Anharmonic zero-point energy of PH₂⁻

In dimensionless normal coordinates q ∈ ℝ³, without rotational and Coriolis terms, model PH₂⁻ by H = Σωᵢ(pᵢ² + qᵢ²)/2 + V₃ + V₄ + 0.3Σqᵢ⁶, with pᵢ = −i∂ᵢ. In cm⁻¹, ω₁ = 2245 (P–H stretch), ω₂ = 2245 (P–H stretch) and ω₃ = 1090 (bend), and

V₃ = −517q₁²q₂ + 43q₁²q₃ − 174q₂³ + 57q₂q₃²,
V₄ = 17(q₁⁴ + q₂⁴) + 102q₁²q₂² − 41q₁²q₃² − 33q₂²q₃² − 0.36q₃⁴.

These are the leading terms, rounded, of a fit to B3LYP/def2-TZVPPD gradients, and the sextic wall is added by hand. Bound the lowest eigenvalue E. All claims are about this model, not about experiment.

Bounds, including any figure marked "at least", are rounded outwards (lower ones down, upper ones up), and the threshold for t is rounded up. Widths and percentages come from the printed numbers.

The wall is needed. Without it, the potential along q = t(0, 0, 1) is 545t² − 0.36t⁴, negative beyond t = 39.0, so a wave packet moved out there has arbitrarily low energy.

The harmonic ground state has energy 2790, plus ¾(34 − 0.36) + ¼(102 − 41 − 33) = 32.23 from V₄ and 1.6875 from the wall. So E ≤ 2823.9175. At second order, V₃'s mean slopes lower this by 491²/4490 + 21.5²/2180 = 53.90, and its three-quantum states by 13.56 (9.92 from q₁²q₂). The result, 2756.46, is no bound.

For polynomials Wᵢ(q), ‖(∂ᵢ + Wᵢ)ψ‖² ≥ 0 says that pᵢ² ≥ ∂ᵢWᵢ − Wᵢ². So E ≥ L if the potential plus Σωᵢ(∂ᵢWᵢ − Wᵢ²)/2 − L is a sum of squares. A semidefinite program finds W and Gram matrices of sizes 13 and 7, which are then made exact and checked. The slack is the distance from L to the best upper bound, 2760.64, relative to the 63.3 by which the harmonic state lies above that.

terms in Wᵢ | coefficients | L | slack | time
linear | 7 | 1851.4 | 1440% | 100 ms
linear, and qᵢ², qᵢ³ | 12 | 2470.5 | 458% | 100 ms
any quadratic (without qᵢ³) | 17 | 2574.1 | 295% | 100 ms
cubic in qᵢ and one other mode | 30 | 2747.6 | 21% | 100 ms
any cubic | 33 | 2747.7 | 20% | 100 ms

Ritz's method gives E ≤ 2772.39 with up to 2 quanta (10 states), 2760.74 with up to 4 quanta (35 states), 2760.65 with up to 6 quanta (84 states) and 2760.64 with up to 14 quanta (680 states).

The last certificate's largest terms are

W₁ ≈ 0.996q₁ − 0.15q₁q₂ − 0.009q₁q₃² + 0.009q₁q₃ + 0.006q₁q₂²
W₂ ≈ 0.995q₂ − 0.146 − 0.076q₂² − 0.071q₁² + 0.011q₃²
W₃ ≈ 0.987q₃ + 0.028q₂q₃ + 0.022q₁² − 0.018q₁²q₃ − 0.018q₂²q₃

To first order, −517q₁²q₂ calls for 2·(−517)/6735 = −0.15 as the coefficient of q₁q₂ in W₁; the optimum has −0.15. The dual program is a relaxation: it minimizes the energy over moments of q that obey just these inequalities. The next table gives the fall in L when one Wᵢ alone is kept linear, and uncertified moments for linear W / cubic W / the best Ritz state.

mode | loss | ⟨q⟩ | ⟨q²⟩ | ⟨q⁴⟩
1 (2245) | 220 | 0 | 0.750 / 0.521 / 0.515 | 19.50 / 0.62 / 0.80
2 (2245) | 160 | 0.080 / 0.219 / 0.213 | 0.675 / 0.568 / 0.559 | 12.37 / 0.77 / 0.96
3 (1090) | 2.2 | −0.107 / −0.022 / −0.022 | 1.152 / 0.514 / 0.513 | 31.50 / 0.80 / 0.79

Of the first row's slack, the second row (one-mode terms) removes 68%, and the fourth (those and pairs of modes) 98.6%. For this model of PH₂⁻, 2747.7 ≤ E ≤ 2760.64, a width of 0.47% of E. The harmonic value 2790 is too high by at least 29, and the second-order one is not excluded. With the wall raised from 0.3, the same methods give [2754.7, 2764.8] (width 10) at 0.9 and [2766, 2779] (width 13) at 3.

Gaps and ratios use the printed bounds unless stated. Intermediate decimals and uncertified values are each rounded from full precision, but the second-order result uses the printed terms. The final lower bound is the row 'any cubic', and needs its whole certificate, not just the terms printed.